Ising model on the honeycomb lattice, with J₁, J₂, J₃, W₁, W₂ and h

The infinite honeycomb lattice consists of the integer points (x, y) with x − y not divisible by 3, with metric R² = x² + xy + y². Each site has a spin σ = ±1, and H = Σ J σᵢσⱼ + Σ W σᵢσⱼσₖ − Σ h σᵢ, counting each pair once, with couplings labelled by symmetry class. W₁ acts on every image of the triangle (1,0), (2,0), (0,1) (3 per site). W₂ acts on every image of the right triangle (−1,0), (1,0), (0,1) (6 per site).

class | R² | example | pairs per site
1 | 1 | (1,0) to (0,1) | 3/2
2 | 3 | (2,0) to (0,1) | 3
3 | 4 | (−1,0) to (1,0) | 3/2

Bound the ground-state energy per site, E₀, for (J₁, J₂, J₃, W₁, W₂, h) = (12, 7, 2, 2, −1, 6), (5, 2, −1, 1, 1, 20), (5, 1, 1, 1, −1, 10), (10, 2, −1, 2, 1, 12) and (10, 1, −1, −1, 1, 5).

With spatial averages M = ⟨σ⟩, C = ⟨σᵢσⱼ⟩ and T = ⟨σᵢσⱼσₖ⟩, the energy per site is E = (3/2)J₁C₁ + 3J₂C₂ + (3/2)J₃C₃ + 3W₁T₁ + 6W₂T₂ − hM. An inequality that holds in every state of a small cluster can be averaged over all the cluster's symmetry images. That makes it a linear constraint on these moments in any configuration, periodic or not. Below, a, b, c, … are the values on a cluster's sites, in order, and brackets give the classes of their pairs. Each step adds a constraint that the last optimum violates, and minimizes E again. The steps were picked from a wider search, with the final certificate known.

For (12, 7, 2, 2, −1, 6), E = −6M + 18C₁ + 21C₂ + 3C₃ + 6T₁ − 6T₂. Term by term, E ≥ −60 at the moments (M, C₁, C₂, C₃, T₁, T₂) = (1, −1, −1, −1, −1, 1).
On the pair a (−1,0), b (1,0) [in class 3], L₁ = ⟨(1−a)(1−b)⟩ = 1 − 2M + C₃ ≥ 0. It was −2 at the last optimum; now linear programming gives E ≥ −54 at (1, −1, −1, 1, −1, 1).
On (2,0), (0,1) [in class 2], L₂ = ⟨(1−a)(1−b)⟩ = 1 − 2M + C₂ ≥ 0. It was −2, but (0, −1, −1, −1, −1, 1) still reaches −54.
On the triangle a (1,0), b (2,0), c (0,1) [ab, ac in class 1; bc in 2], ⟨(a+b+c)²⟩ = 3 + 4C₁ + 2C₂ ≥ 1, as the sum is odd, so L₃ = 1 + 2C₁ + C₂ ≥ 0. It was −2; now E ≥ −36 at (0, 0, −1, −1, −1, 1).
On (2,0), (0,1), (1,2) [all pairs in class 2], (a+b+c)² ≥ 1 gives L₄ = 1 + 3C₂ ≥ 0. It was −2; now E ≥ −28 at (1/3, −1/3, −1/3, −1/3, −1, 1).
On (−1,0), (1,0), (0,1) [bc in 1; ac in 2; ab in 3; abc in T₂], L₅ = ⟨(1−a)(1−b)(1−c)⟩ = 1 − 3M + C₁ + C₂ + C₃ − T₂ ≥ 0. It was −2; now E ≥ −74/3 at (−5/9, −1/3, −1/3, −1, −1, 1).
On (1,0), (2,0), (0,1) [ab, ac in 1; bc in 2; abc in T₁], L₆ = ⟨(1+a)(1+b)(1+c)⟩ = 1 + 3M + 2C₁ + C₂ + T₁ ≥ 0. It was −8/3; now E ≥ −20 at (1/3, −1/3, −1/3, 1, −1, 1/3).
On the centred triangle a (1,−1), b (1,0), c (2,0), d (0,1) [ac, ad, cd in class 2; abc, abd, bcd in T₁], ⟨(1−a)(1+b)(1−c)(1−d) + (1+a)(1+b)(1+c)(1+d)⟩ = 2 + 2M + 6C₂ + 6T₁, so L₇ = 1 + M + 3C₂ + 3T₁ ≥ 0. It was −8/3; now E ≥ −17 at (0, −1/3, −1/3, 2/3, 0, 1).
On a (1,0), b (2,0), c (0,1), d (2,1), e (0,2), add these lines, whose means follow the arrows:
  −2(a + d + e) − 3(b + c) → −12M
  2(ab + ac + bd + ce) → 8C₁
  2(ad + ae + bc + de) → 8C₂
  2(be + cd) → 4C₃
  −(abd + ace) − 2abc → −4T₁
  −(abe + acd + bde + cde) − 2(bcd + bce) → −8T₂
Over 2⁵ states the least sum is −4, so L₈ = 1 − 3M + 2C₁ + 2C₂ + C₃ − T₁ − 2T₂ ≥ 0. It was −5/3; now E ≥ −12 at (1/2, −1/2, 0, 1, −1/2, 0).
The certificate is E + 12 = 6L₃ + 3L₇ + 3L₈, in which no term is negative. From above, a search of periodic cells suggests σ = −1 only where 4x − y ≡ 1, 2, 4, 11 mod 12 (8-site cell). Per cell 8 of 12, 16 of 24 and 4 of 12 pairs are antiparallel, and the moments are (0, −1/3, −1/3, 1/3, 0, 0), so E₀ = −12.
Relative to the ordering energy (a uniformly random configuration’s energy minus this one’s), 12, the gap went 400%, 350%, 350%, 200%, 133%, 106%, 67%, 42%, 0, and dropping one constraint reopens it to 50% (L₃), 67% (L₇) or 42% (L₈). The simpler choice of σ = −1 only where x + y ≡ 0 mod 2 (4-site cell) has moments (0, −1/3, −1/3, 1, 0, 0), so the certificate's nonzero term is L₈ = 2/3, and it lies 3·(2/3) = 2 above the lower bound.

For (5, 2, −1, 1, 1, 20), E = −20M + (15/2)C₁ + 6C₂ − (3/2)C₃ + 3T₁ + 6T₂. With L₁ to L₈, E ≥ −32 at (1, −1, 1, 1, −1, −1).
On (1,0), (0,1) [in class 1], L₉ = ⟨(1−a)(1−b)⟩ = 1 − 2M + C₁ ≥ 0. It was −2; now E ≥ −19 at (5/7, 3/7, 3/7, 1, −1, −1).
On the sites of L₅, L₁₀ = ⟨(1−a)(1+b)(1−c)⟩ = 1 − M − C₁ + C₂ − C₃ + T₂ ≥ 0. It was −12/7; now E ≥ −17 at (1/3, −1/3, −1/3, −1/3, −1/9, −1).
On the centred triangle a (1,−1), b (1,0), c (2,0), d (0,1) [ab, bc, bd in 1; ac, ad, cd in 2], ⟨(a+b+c+d−1)²⟩ = 5 − 8M + 6C₁ + 6C₂ ≥ 1, so L₁₁ = 2 − 4M + 3C₁ + 3C₂ ≥ 0. It was −4/3; now E ≥ −281/17 at (7/17, −3/17, 1/17, −3/17, −9/17, −1).
On the sites of L₅, L₁₂ = ⟨(1+a)(1−b)(1−c)⟩ = 1 − M + C₁ − C₂ − C₃ + T₂ ≥ 0. It was −8/17; now E ≥ −44/3 at (1/3, −1/9, −1/9, −1/3, −1/3, −1).
On the regular hexagon a (1,0), b (2,0), c (0,1), d (2,1), e (0,2), f (1,2), add:
  −3(a + b + c + d + e + f) → −18M
  −2(ab + ac + bd + ce + df + ef) → −12C₁
  ad + ae + bc + bf + cf + de → 6C₂
  2(af + be + cd) → 6C₃
  3(abc + abd + ace + bdf + cef + def) → 18T₁
  abe + abf + acd + acf + adf + aef + bcd + bce + bde + bef + cde + cdf → 12T₂
Over 2⁶ states the least sum is −12, so L₁₃ = 2 − 3M − 2C₁ + C₂ + C₃ + 3T₁ + 2T₂ ≥ 0. It was −20/9; now E ≥ −25/2 at (1/2, 0, 0, 0, 1/6, −1/2).
On the sites of L₆, L₁₄ = ⟨(1−a)(1−b)(1−c)⟩ = 1 − 3M + 2C₁ + C₂ − T₁ ≥ 0. It was −2/3; now E ≥ −23/2 at (1/2, 0, 0, 2/3, −1/2, 1/6).
The certificate is E + 23/2 = (3/4)L₂ + (3/16)L₁₀ + (13/8)L₁₁ + (45/16)L₁₂ + (3/2)L₁₃ + (3/2)L₁₄. Take σ = −1 only where 4x − y ≡ 1, 11 mod 12 (8-site cell). Per cell 6 of 12, 12 of 24 and 2 of 12 pairs are antiparallel, which matches the optimum, so E₀ = −23/2.
Relative to the ordering energy, 23/2, the gap went 178%, 65%, 48%, 44%, 28%, 8.7%, 0, and dropping one constraint reopens it to 1.4% (L₁₀), 36% (L₁₂), 28% (L₁₃) or 8.7% (L₁₄). Dropping just L₂ or L₁₁ costs nothing. As C₃ = 2/3 − (7/6)L₂ − (1/24)L₁₀ − (1/4)L₁₁ − (5/8)L₁₂ + (1/3)L₁₃ + L₁₄, any configuration within ε of E₀ has 2/3 − (14/9)ε ≤ C₃ ≤ 2/3 + (2/3)ε.

For (5, 1, 1, 1, −1, 10), E = −10M + (15/2)C₁ + 3C₂ + (3/2)C₃ + 3T₁ − 6T₂. With L₁ to L₁₄, E ≥ −64/5 at (1/5, −3/5, 3/5, 3/5, −1, 1).
On (1,0), (2,0), (0,1) [bc in class 2; abc in T₁], ⟨(1−a)(1−b)(1+c) + (1−a)(1+b)(1−c)⟩ = 2 − 2M − 2C₂ + 2T₁, so L₁₅ = 1 − M − C₂ + T₁ ≥ 0. It was −4/5; now E ≥ −109/11 at (1/11, −5/11, 3/11, 1, −7/11, 1).
On the rectangle a (0,−1), b (−1,0), c (1,0), d (0,1), add:
  −(a + b + c + d) → −4M
  2(ab + cd) → 4C₁
  2(ac + bd) → 4C₂
  2(ad + bc) → 4C₃
  −3(abc + abd + acd + bcd) → −12T₂
Over 2⁴ states the least sum is −4, so L₁₆ = 1 − M + C₁ + C₂ + C₃ − 3T₂ ≥ 0. It was −14/11; now E ≥ −43/5 at (1/5, −3/5, 1/5, 1/5, −3/5, 1/5).
On a (2,−2), b (0,−1), c (1,−1), d (3,−1), e (1,0), f (2,0), g (−1,1), k (0,1), l (2,1), m (0,2), add:
  4(c + f + k) → 12M
  6(ac + bc + df + fl + gk + km) + 2(ce + ef + ek) → 42C₁
  6(ab + dl + gm) + 4(cf + ck + fk) + 3(ae + be + de + eg + el + em) → 48C₂
  3(af + bk + cd + cg + fm + kl) → 18C₃
  6(abc + dfl + gkm) + 3(ace + bce + def + efl + egk + ekm) + 2(cef + cek + efk) → 42T₁
  −3(acf + bck + cdf + cgk + fkl + fkm) − 6(acd + adf + bcg + bgk + flm + klm) → −54T₂
Over 2¹⁰ states the least sum is −36, so L₁₇ = 6 + 2M + 7C₁ + 8C₂ + 3C₃ + 7T₁ − 9T₂ ≥ 0. It was −8/5; now E ≥ −25/3 at (1/3, −1/3, 1/9, 5/9, −5/9, 1/3).
The certificate is E + 25/3 = (23/12)L₅ + (5/12)L₇ + (8/3)L₁₂ + (7/12)L₁₅ + (7/4)L₁₆ + (1/6)L₁₇. Take σ = −1 only at (0,−1), (5,0), (0,1), (2,1), (1,3), (1,5), with periods (3,3), (−3,6) (18-site 3×3 cell). Per cell 18 of 27, 24 of 54 and 6 of 27 pairs are antiparallel, which matches the optimum, so E₀ = −25/3.
Relative to the ordering energy, 25/3, the gap went 54%, 19%, 3.2%, 0, and dropping one constraint reopens it to 2.7% (L₁₂), 5.6% (L₁₅), 2.9% (L₁₆) or 3.2% (L₁₇). Dropping just L₅ or L₇ costs nothing. For general couplings the multipliers are (3J₁ + 4J₂ + 10J₃ − 2W₁ + 24W₂ + 2h)/12 on L₅, (10J₂ + 4W₁ + 2h − 6J₁ − 11J₃ − 12W₂)/12 on L₇, (3J₁ + 4J₂ − 17J₃ − 2W₁ − 12W₂ + 2h)/12 on L₁₂, (5J₃ + 17W₁ + h − 3J₁ − 16J₂ − 6W₂)/12 on L₁₅, (2J₂ + h − 3J₁ − 7J₃ − W₁ − 18W₂)/4 on L₁₆ and (3J₁ − 2J₂ + 4J₃ + W₁ + 6W₂ − h)/12 on L₁₇. Varying h alone, the proof holds for 15/2 ≤ h ≤ 12. Above 12 the structure is beaten by σ = −1 only at (0,1), (2,1), with periods (2,2), (−2,4) (8-site 2×2 cell), with moments (1/2, 0, 0, 1, −1/2, 1/2).

For (10, 2, −1, 2, 1, 12), E = −12M + 15C₁ + 6C₂ − (3/2)C₃ + 6T₁ + 6T₂. With L₁ to L₁₇, E ≥ −153/10 at (1/5, −3/5, 1/5, −1/3, −3/5, −1/3).
On a (1,0), b (2,0), c (0,1), d (0,2), add:
  b + d → 2M
  2ac + ab + cd → 4C₁
  ad + bc → 2C₂
  abc + acd → 2T₁
  2(abd + bcd) → 4T₂
Over 2⁴ states the least sum is −2, so L₁₈ = 1 + M + 2C₁ + C₂ + T₁ + 2T₂ ≥ 0. It was −16/15; now E ≥ −51/4 at (1/4, −1/2, 1/6, 1/6, −7/12, 1/12).
The certificate is E + 51/4 = (3/16)L₉ + (39/16)L₁₁ + (57/32)L₁₂ + (45/16)L₁₅ + (3/32)L₁₇ + (81/32)L₁₈. Take σ = −1 only where 2x − 5y ≡ 1, 2, 5, 13, 16, 17 mod 24 (16-site cell). Per cell 18 of 24, 20 of 48 and 10 of 24 pairs are antiparallel, which matches the optimum, so E₀ = −51/4.
Relative to the ordering energy, 51/4, the gap went 20%, 0, and dropping one constraint reopens it to 11% (L₁₂), 1.2% (L₁₇) or 20% (L₁₈). Dropping just L₉, L₁₁ or L₁₅ costs nothing. As T₂ = 1/12 − (7/48)L₉ + (5/48)L₁₁ − (7/32)L₁₂ + (11/48)L₁₅ − (7/96)L₁₇ + (9/32)L₁₈, any configuration within ε of E₀ has 1/12 − (7/9)ε ≤ T₂ ≤ 1/12 + (1/9)ε.

For (10, 1, −1, −1, 1, 5), E = −5M + 15C₁ + 3C₂ − (3/2)C₃ − 3T₁ + 6T₂. With L₁ to L₁₈, E ≥ −83/6 at (−1/3, −1, 1, −1, 1, −1/3).
On the sites of L₉, L₁₉ = ⟨(1+a)(1+b)⟩ = 1 + 2M + C₁ ≥ 0. It was −2/3; now E ≥ −73/6 at (−1/6, −2/3, 5/6, −1, 1, −2/3).
On the sites of L₁₆, add:
  a + b + c + d → 4M
  2(ab + cd) → 4C₁
  2(ac + bd) → 4C₂
  2(ad + bc) → 4C₃
  3(abc + abd + acd + bcd) → 12T₂
Over 2⁴ states the least sum is −4, so L₂₀ = 1 + M + C₁ + C₂ + C₃ + 3T₂ ≥ 0. It was −2; now E ≥ −65/6 at (−1/3, −1/3, −1/3, 1, 1, −1/3).
On a cluster of 15 sites, optimized weights (not listed), checked on all 2¹⁵ states, give L₂₁ = 44 − 28M + 30C₁ − 11C₂ − 5C₃ − 49T₁ + 27T₂ ≥ 0. It was −16; now E ≥ −191/18 at (−1/9, −7/9, 5/9, −1/3, 1/3, −1/9).
The certificate is E + 191/18 = (163/72)L₃ + (119/48)L₁₂ + (167/72)L₁₄ + (17/9)L₁₉ + (151/144)L₂₀ + (1/72)L₂₁. Take σ = −1 only where x − y ≡ 2 mod 3 (2-site cell). Per cell 3 of 3, 0 of 6 and 3 of 3 pairs are antiparallel, and the moments are (0, −1, 1, −1, 0, 0), so −191/18 ≤ E₀ ≤ −21/2. The gap, (1/72)·8 = 1/9, comes from L₂₁ = 8. The search did not close it.
Relative to the ordering energy, 21/2, the gap went 32%, 16%, 3.2%, 1.1%, and dropping one constraint widens it to 26% (L₁₂), 3.7% (L₁₄), 3.4% (L₁₉), 2.5% (L₂₀) or 3.2% (L₂₁). Dropping just L₃ costs nothing.

The searches whose results were kept took 3 s.